An infinite chain with unequal bonds of GeS, with a cell of 9.4 bohr and model ions

The chain runs along x with period a = 9.4 bohr, and each cell holds Ge at (0, 0, 0) and S at (0.4, 0, 0), given as (x/a, y, z) with y and z in bohr. The atoms are clamped model ions, with Z = 4, r_c = 0.95 for Ge, and Z = 6, r_c = 0.8 for S. They repel as point charges, and attract an electron by −Z[erf(2r/r_c + 2) + erf(2r/r_c − 2)]/2r. Electrons, N = 10 per cell, move in all of three-dimensional space with kinetic energy p²/2 and repulsion 1/r (atomic units). Bound the ground-state energy per cell, e, in the limit of long periodic supercells. Then do the same for a second geometry (zigzag chain), with N = 10. That chain runs along x with period a = 7.1 bohr, and each cell holds Ge at (0, 1.05, 0) and S at (1/2, −1.05, 0), given as (x/a, y, z) with y and z in bohr.

Bounds are rounded outwards (lower ones down, upper ones up). Gaps, percentages and bounds on energy differences come from the printed numbers.

From below. Replace the repulsion by erf(r/s)/r with s = 1.6, which is smaller and has a positive Fourier transform. Its energy then lies above its tangent at any reference charge (Onsager). Neutralize each ion by Gaussian clouds ∝ exp(−r²/w²), with the charges Ge 2.2 (w = 1.9) + 1.8 (w = 2.6); S 6 (w = 1.6). The electrons become independent, and a cloud of charge q adds q erf(r/√(w² + s²))/r to its ion's potential, which makes it short-ranged:

r | 0.5 | 1 | 2 | 3 | 4
Ge | 0.92 | −0.65 | −0.60 | −0.16 | −0.041
S | 1.2 | −1.8 | −0.63 | −0.12 | −0.019

The constants per cell are −N/(s√π) = −3.526 for the electrons' self-energy, −9.901 for the clouds', and 0.662 from the leftover repulsions Σqq′ erfc(d/√(w² + w′² + s²))/d between sites at distance d. They come from these pairs, at unrounded d:

pair | d | number per cell | energy
Ge–S | 3.760 | 1 | 0.605
Ge–S | 5.640 | 1 | 0.056
others | – | – | 0.0005

Neumann walls can only lower the levels, so cut space at a centred tube of cross-section 11 × 11. Outside it the potential exceeds −0.0049, so nothing there lies below the Fermi level, −0.117. Each screened ion's potential is negative from the walls on, so adding its mirror images lowers the potential inside and makes it periodic. Those bands are certified with 4423 cosine and plane waves, where a Schur complement for the others costs 0.0032, and on 13 k-points, where concavity in k costs 0.0033. With both allowances they sum to at least −3.403, and the occupied ones, with all but the farthest waves' part of that complement, are:

band | parity | near k = 0 | sampled range | electrons | energy
1 | even in y, even in z | −0.735 | −0.735 to −0.733 | 2 | −1.468
2 | even in y, even in z | −0.364 | −0.401 to −0.364 | 2 | −0.767
3 | even in y, even in z | −0.226 | −0.226 to −0.117 | 2 | −0.350
4 | odd in y, even in z | −0.207 | −0.207 to −0.200 | 2 | −0.407
5 | even in y, odd in z | −0.207 | −0.207 to −0.200 | 2 | −0.407
The energies total −3.399. Concavity, the farthest waves and rounding take off another 0.004.

From above. Take Bloch orbitals that vanish on the walls (3840 waves, periodic parts frozen around each of 5 k-points). Confining the electric field to the tube can only raise its energy (Thomson), which bounds the electrostatics by an Ewald sum over mirror images, whose cores only repel. The freezing damps exchange at separation r by no more than a factor 1 − (r/25)², and what lies beyond is negative and dropped.

trial state | kinetic | ions and Hartree ≤ | exchange ≤ | e ≤ | time
unpolarized | 4.697 | −15.154 | −2.875 | −13.33 | 7 s

The lower bound depends on the clouds as follows, each with its own s. The sums list the three constants in the order above, and gaps are relative to the trial state's exchange energy.

clouds | s | constants + bands | e ≥ | gap to −13.33, over 2.875 | time
points (w = 0) | 2.3 | −2.453 − 12.756 + 0.135 − 2.840 | −17.92 | 160% | 18 s
Ge 4 (w = 2.2); S 6 (w = 1.6) | 1.6 | −3.526 − 9.909 + 0.636 − 3.370 | −16.17 | 99% | 18 s
Ge 2.2 (w = 1.9) + 1.8 (w = 2.6); S 6 (w = 1.6) | 1.6 | −3.526 − 9.901 + 0.662 − 3.403 | −16.17 | 99% | 19 s

At fixed clouds, s trades two losses, measured here in the best trial state: the dropped repulsion erfc(r/s)/r, mirror images included, and the energy of the density's fluctuations about its mean.

s | dropped repulsion | fluctuations | constants + bands | e ≥
0.72 | 0.264 | 5.19 | −7.836 − 11.377 + 0.424 − 0.796 | −19.59
1.1 | 0.618 | 2.71 | −5.129 − 10.803 + 0.502 − 1.480 | −16.91
1.6 | 1.28 | 1.41 | −3.526 − 9.901 + 0.662 − 3.403 | −16.17
2 | 1.93 | 0.919 | −2.821 − 9.156 + 0.837 − 5.399 | −16.54
2.4 | 2.63 | 0.636 | −2.351 − 8.444 + 1.053 − 7.500 | −17.25

The walls can also be moved in. The spreads are the electrons' uncertified rms y and z.

tube | potential outside ≥ | e ≥ (Neumann) | spread | e ≤ (Dirichlet) | spread
7 × 7 | −0.14 | −16.43 | 1.32, 1.32 | −12.95 | 1.17, 1.17
9 × 9 | −0.027 | −16.21 | 1.30, 1.30 | −13.27 | 1.27, 1.27
11 × 11 | −0.0049 | −16.17 | 1.28, 1.28 | −13.33 | 1.32, 1.32

So −16.17 ≤ e ≤ −13.33, a gap of 0.284 per electron. Per cell it is 99% of the trial exchange energy and 21% of the upper bound's size. Narrowing the tube to 7 × 7 costs 0.26 below and 0.38 above. At s = 1.6 the two losses make up 45.1% and 49.6% of the gap, and the band sum's allowances 0.2%, which leaves 5.1% for the rest.

The second chain. With s = 1.5 and the clouds Ge 2.2 (w = 2) + 1.8 (w = 2.4); S 6 (w = 1.6), the pair terms include 0.697 from 2 Ge–S at 4.125, 0.008 from 1 Ge–Ge at 7.100 and 0.001 from 1 S–S at 7.100. In a tube of 13 × 11, the floor outside is −0.0032 and the bands fill to −0.0794:

band | parity | near k = 0 | sampled range | electrons | energy
1 | even in z | −0.679 | −0.679 to −0.657 | 2 | −1.337
2 | even in z | −0.294 | −0.417 to −0.294 | 2 | −0.724
3 | even in z | −0.251 | −0.251 to −0.193 | 2 | −0.444
4 | odd in z | −0.179 | −0.179 to −0.140 | 2 | −0.323
5 | even in z | −0.107 | −0.108 to −0.079 | 2 | −0.186
The energies total −3.014. Concavity, the farthest waves and rounding take off another 0.004.

trial state | kinetic | ions and Hartree ≤ | exchange ≤ | e ≤ | time
unpolarized | 4.770 | −15.197 | −2.893 | −13.32 | 5 s

clouds | s | constants + bands | e ≥ | gap to −13.32, over 2.893 | time
points (w = 0) | 2.3 | −2.453 − 12.756 + 0.131 − 2.912 | −17.99 | 161% | 7 s
Ge 4 (w = 2.2); S 6 (w = 1.6) | 1.5 | −3.761 − 10.095 + 0.712 − 3.045 | −16.19 | 99% | 11 s
Ge 2.2 (w = 2) + 1.8 (w = 2.4); S 6 (w = 1.6) | 1.5 | −3.761 − 10.116 + 0.706 − 3.018 | −16.19 | 99% | 14 s

s | dropped repulsion | fluctuations | constants + bands | e ≥
0.68 | 0.242 | 5.61 | −8.297 − 11.461 + 0.438 − 0.756 | −20.08
1 | 0.528 | 3.15 | −5.642 − 10.999 + 0.516 − 1.256 | −17.39
1.5 | 1.19 | 1.58 | −3.761 − 10.116 + 0.706 − 3.018 | −16.19
1.9 | 1.86 | 1.02 | −2.969 − 9.368 + 0.926 − 5.053 | −16.47
2.2 | 2.42 | 0.764 | −2.564 − 8.819 + 1.129 − 6.720 | −16.98

tube | potential outside ≥ | e ≥ (Neumann) | spread | e ≤ (Dirichlet) | spread
9 × 7 | −0.12 | −16.40 | 1.78, 1.34 | −13.01 | 1.59, 1.17
11 × 9 | −0.021 | −16.23 | 1.76, 1.35 | −13.27 | 1.67, 1.26
13 × 11 | −0.0032 | −16.19 | 1.73, 1.33 | −13.32 | 1.71, 1.31

So −16.19 ≤ e ≤ −13.32, a gap of 0.287 per electron. Per formula unit, the second energy minus the first lies between −2.86 and 2.85, though the upper bounds alone differ by 0.01.